8 to 36 fermions held together by a power-law potential in two dimensions

N identical fermions move in the two-dimensional continuum at zero total momentum, with H = Σpᵢ²/2m + Σv(rᵢⱼ) over all pairs and v(r) = √r. Units are ħ = m = 1. They have three spin states. Bound the bottom E of the spectrum when these hold 3 + 3 + 2, 4 + 4 + 4, 7 + 7 + 6 or 12 + 12 + 12 particles.

Bounds are rounded outwards (lower ones down, upper ones up), with each boson energy in the summary rounded up. Gaps come from the printed numbers.

Pairs. At zero total momentum H is the sum over pairs of ap² + v with a = 2/N (Hall–Post), so an even pair is above that operator's lowest even level, and an odd pair above its lowest odd one. Even pairs outnumber odd ones by at most Σ(column − row) over the Young diagram whose columns are the spin populations.
Stars. H is also half the sum, over each choice of a central particle, of the others moving independently around it in ap² + v with a = 1/(N − 1) (Lévy-Leblond). They must fill its levels by Pauli's rule. Let Fₙ be the sum of the lowest n states; labels such as 1p count the levels within a partial wave. A spin state with n particles then contributes [(N − n)Fₙ + nFₙ₋₁]/2.
Upper bounds come from determinants of oscillator orbitals, the lowest being exp(−r²/2s), filled in the order x, y, xx, xy, …. With Q quanta, their internal kinetic energy is (Q + (N − 1))/2s, and their potential energy is a sum of Talmi integrals Iₖ, the means of v in the densities r²ᵏ exp(−r²/2s). As v is concave in r², any tangent α + λr² lies above it, and that solvable problem bounds E from the same side (envelope theory).

N = 3 + 3 + 2. At a = 1/4 the even and odd levels are at least 1.148 and 1.581. The diagram gives 0, so at least 14 of the 28 pairs are odd, and E ≥ 14 × 1.148 + 14 × 1.581 ≥ 38.20. At a = 1/7 the lowest states are at or above 1.027 (1s) and 1.413 (1p ×2), so E ≥ 5 F₃ + 6 F₂ + F₁ = 5 × 3.853 + 6 × 2.440 + 1 × 1.027 ≥ 34.93. The determinant has Q = 5 and ⟨H⟩ = 6/s + 12I₀ + 12I₁ + 4I₂. At s = 0.737, I₀, I₁, … ≈ 0.99872, 1.2484, 1.4045, so ⟨H⟩ ≈ 8.141 + 32.583 and E ≤ 40.73. The tangent at r = 1.54 has α ≈ 0.93073 and λ ≈ 0.13082, so E ≤ 28α + 12√(16λ) ≤ 43.43.

N = 4 + 4 + 4. At a = 1/6 the even and odd levels are at least 1.059 and 1.457. The diagram gives −6, so at least 36 of the 66 pairs are odd, and E ≥ 30 × 1.059 + 36 × 1.457 ≥ 84.22. At a = 1/11 the lowest states are at or above 0.938 (1s), 1.291 (1p ×2) and 1.475 (2s), so E ≥ 12 F₄ + 6 F₃ = 12 × 4.995 + 6 × 3.520 ≥ 81.06. The determinant has Q = 12 and ⟨H⟩ = 11.5/s + (1467/64)I₀ + (465/16)I₁ + (129/32)I₂ + (81/16)I₃ + (315/64)I₄. At s = 0.601, I₀, I₁, … ≈ 0.949068, 1.18633, 1.33463, 1.44585, 1.53621, so ⟨H⟩ ≈ 19.135 + 76.493 and E ≤ 95.63. The tangent at r = 1.53 has α ≈ 0.9277 and λ ≈ 0.1321, so E ≤ 66α + 23√(24λ) ≤ 102.19.

N = 7 + 7 + 6. At a = 1/10 the even and odd levels are at least 0.956 and 1.316. The diagram gives −38, so at least 114 of the 190 pairs are odd, and E ≥ 76 × 0.956 + 114 × 1.316 ≥ 222.6. At a = 1/19 the lowest states are at or above 0.841 (1s), 1.157 (1p ×2), 1.322 (2s), 1.381 (1d ×2) and 1.502 (2p ×2), so E ≥ 13 F₇ + 14 F₆ + 3 F₅ = 13 × 8.741 + 14 × 7.239 + 3 × 5.858 ≥ 232.5. The determinant has Q = 30 and ⟨H⟩ ≈ 24.5/s + 264.09 s^(1/4). At s = 0.452, ⟨H⟩ ≈ 54.20 + 216.54 and E ≤ 270.8. The tangent at r = 1.48 has α ≈ 0.9124 and λ ≈ 0.1389, so E ≤ 190α + 49√(40λ) ≤ 288.9.

N = 12 + 12 + 12. At a = 1/18 the even and odd levels are at least 0.850 and 1.170. The diagram gives −162, so at least 396 of the 630 pairs are odd, and E ≥ 234 × 0.850 + 396 × 1.170 ≥ 662.2. At a = 1/35 the lowest states are at or above 0.744 (1s), 1.024 (1p ×2), 1.170 (2s), 1.222 (1d ×2), 1.329 (2p ×2), 1.380 (1f ×2), 1.438 (3s) and 1.469 (2d ×2), so E ≥ 36 F₁₂ + 18 F₁₁ = 36 × 14.731 + 18 × 13.262 ≥ 769.0. The determinant has Q = 84 and ⟨H⟩ ≈ 59.5/s + 937.12 s^(1/4). At s = 0.334, ⟨H⟩ ≈ 178.14 + 712.41 and E ≤ 890.6. The tangent at r = 1.46 has α ≈ 0.9062 and λ ≈ 0.1417, so E ≤ 630α + 119√(72λ) ≤ 951.1.

Summary. The first bound puts every pair in the even level. The gap is between the best lower bound and the upper one, relative to the trial state's kinetic energy.
N | no Pauli rule | parity | stars | upper bound | gap
3 + 3 + 2 | 32.14 | 38.20 | 34.93 | 40.73 | 31% (parity)
4 + 4 + 4 | 69.89 | 84.22 | 81.06 | 95.63 | 60% (parity)
7 + 7 + 6 | 181.6 | 222.6 | 232.5 | 270.8 | 71% (stars)
12 + 12 + 12 | 535.5 | 662.2 | 769.0 | 890.6 | 68% (stars)
Subtracting the energy of a Gaussian state of as many bosons proves that antisymmetry costs at least 38.20 − 32.36 = 5.84 for N = 8, 84.22 − 70.33 = 13.89 for N = 12, 232.5 − 182.8 = 49.7 for N = 20 and 769.0 − 538.9 = 230.1 for N = 36.